Eleven strictly correlated electrons in an exponential dot

In the continuous plane, eleven electrons have a density ρ ∝ exp(−2r). Pairs at distance d repel with w = 1/√(d² + 1). V is the least mean repulsion of any plan, a joint distribution of the 11 positions with density ρ.

Bounds on V are rounded outwards (lower ones down, upper ones up), and percentages come from the printed numbers.

A first bound uses only ∫r²ρ = 11·1.5 = 16.5. As Σ_{i<j} d² = 11Σ|r_i|² − |Σr_i|², the mean d² of the 55 pairs is at most (1/5)·16.5 = 3.3, and since w is falling and convex in d², V is at least 55 times w at that d²: V ≥ 26.5.

Upper bounds. The mean number N(r) within r is 1, 2, … at r = 0.251, 0.387, 0.512, 0.637, 0.769, 0.914, 1.08, 1.29, 1.56, 2.00. Cut ρ into 2200 thin annuli of equal weight, deal them into 200 equally likely configurations, optimize each one's angles and rotate it at random. Placing electrons at N(r) = t, 1 + t, 2 + t, … for 0 < t < 1 gives V ≤ 32.2028, the zigzag t, 2 − t, 2 + t, 4 − t, 4 + t, … gives 32.1771, and annealing the deal gives 32.1739 (9 s).

Lower bounds. Suppose w ≥ g = u(r) + u(r′) + Σ_{l≤L} K_l(r, r′) cos lθ at all radii and mutual angles θ, where each kernel K_l is positive semidefinite. Summed over all pairs and self-pairs, its term is a sum of squared multipole moments, which average at least those of ρ (zero for l > 0). So V ≥ 10∫ρu + ½∬ρρK₀ − ½Σ∫ρK_l(r, r). A semidefinite program finds g in 20 radial splines, and interval arithmetic checks it everywhere, lowering it slightly where needed. Gaps to the best plan are relative to its repulsion:
L | unknowns | V ≥ | gap | time | g at r = r′ = 0.84
0 | 210 | 27.1367 | 16% | 4 s | 0.511
1 | 420 | 31.2882 | 2.8% | 8 s | 0.642 + 0.165 cos θ
2 | 630 | 32.0104 | 0.51% | 9 s | 0.679 + 0.206 cos θ + 0.039 cos 2θ
3 | 840 | 32.1491 | 0.077% | 11 s | 0.690 + 0.219 cos θ + 0.048 cos 2θ + 0.010 cos 3θ
4 | 1050 | 32.1686 | 0.016% | 12 s | 0.693 + 0.224 cos θ + 0.052 cos 2θ + 0.013 cos 3θ + 0.003 cos 4θ
6 | 1470 | 32.1697 | 0.013% | 14 s | 0.694 + 0.226 cos θ + 0.054 cos 2θ + 0.013 cos 3θ + 0.003 cos 4θ + 0.001 cos 5θ
Terms of g under 0.0005 in size are left out.

So 32.1697 ≤ V ≤ 32.1739. What follows is uncertified.

The bound's derivative approximates the Kantorovich potential v = δV/δρ; a trap −v would balance the repulsion. The last three columns are averages over the best plan, for an electron at r and for the count within r:
r | N(r) | ρ | v − v(3) | outward force | distance to nearest neighbour | count's variance
0.1 | 0.19 | 5.7 | 4.34 | 0.32 | 0.43 | 0.16
0.19 | 0.62 | 4.8 | 4.30 | 0.60 | 0.44 | 0.24
0.35 | 1.71 | 3.5 | 4.17 | 1.0 | 0.47 | 0.31
0.48 | 2.74 | 2.7 | 4.01 | 1.4 | 0.48 | 0.35
0.62 | 3.87 | 2.0 | 3.80 | 1.6 | 0.52 | 0.27
0.76 | 4.94 | 1.5 | 3.55 | 1.9 | 0.60 | 0.33
0.92 | 6.04 | 1.1 | 3.24 | 2.0 | 0.70 | 0.34
1.1 | 7.10 | 0.78 | 2.87 | 2.1 | 0.81 | 0.38
1.3 | 8.06 | 0.52 | 2.45 | 2.0 | 0.96 | 0.33
1.7 | 9.38 | 0.23 | 1.69 | 1.8 | 1.2 | 0.55
2.3 | 10.38 | 0.070 | 0.765 | 1.3 | 1.7 | 0.24
3 | 10.81 | 0.017 | 0 | 0.90 | 2.3 | 0.15

How closely the rounded series for g follow w at r = r′ = 0.84 (rounded and not yet lowered, they can slightly exceed it):
θ | w | L = 1 | L = 2 | L = 4 | L = 6
15° | 0.977 | 0.801 | 0.912 | 0.965 | 0.970
30° | 0.917 | 0.785 | 0.877 | 0.911 | 0.914
45° | 0.841 | 0.759 | 0.825 | 0.839 | 0.841
60° | 0.766 | 0.725 | 0.763 | 0.765 | 0.766
75° | 0.699 | 0.685 | 0.699 | 0.698 | 0.699
90° | 0.644 | 0.642 | 0.640 | 0.644 | 0.643
105° | 0.600 | 0.599 | 0.592 | 0.601 | 0.598
120° | 0.566 | 0.560 | 0.557 | 0.567 | 0.565
150° | 0.525 | 0.499 | 0.520 | 0.524 | 0.525
180° | 0.511 | 0.477 | 0.512 | 0.511 | 0.511

Each program's dual is a relaxed pair distribution. In any plan 11 + 2⟨Σ_{i<j} cos lθ⟩ is a mean square, but these distributions need to keep it nonnegative only for l ≤ L:
l | L = 1 | L = 2 | L = 4 | L = 6 | plan
1 | 1.3 | 0.4 | 0.4 | 0.4 | 0.4
2 | −92 | 4 | 0.7 | 0.8 | 1.5
3 | 40 | −79 | 6 | 6 | 4
4 | 101 | 49 | 2.8 | 2.9 | 4
5 | −32 | 18 | −14 | 2.0 | 1.9
6 | −58 | 71 | 53 | 37 | 22

Some of the plan's configurations, as radii and angles from the outermost, with their repulsion before rounding:
2.6 at 0°, 1.6 at 132°, 1.4 at 210°, 1.2 at 277°, 1.1 at 70°, 0.75 at 327°, 0.70 at 19°, 0.59 at 169°, 0.45 at 242°, 0.40 at 107°, 0.072 at 316°: repulsion 32.3
2.4 at 0°, 1.7 at 123°, 1.4 at 264°, 1.2 at 196°, 1.0 at 63°, 0.81 at 316°, 0.66 at 10°, 0.57 at 152°, 0.47 at 239°, 0.36 at 96°, 0.13 at 289°: repulsion 32.3
2.1 at 0°, 1.9 at 139°, 1.7 at 254°, 1.1 at 68°, 0.95 at 195°, 0.87 at 311°, 0.63 at 15°, 0.61 at 116°, 0.48 at 257°, 0.32 at 169°, 0.17 at 3°: repulsion 32.3
2.2 at 0°, 1.9 at 150°, 1.6 at 257°, 1.2 at 74°, 0.88 at 201°, 0.85 at 314°, 0.68 at 20°, 0.65 at 122°, 0.45 at 265°, 0.27 at 172°, 0.20 at 25°: repulsion 32.2
2.0 at 0°, 1.9 at 134°, 1.8 at 245°, 1.0 at 66°, 0.93 at 305°, 0.90 at 188°, 0.61 at 13°, 0.58 at 115°, 0.54 at 250°, 0.24 at 163°, 0.21 at 341°: repulsion 32.3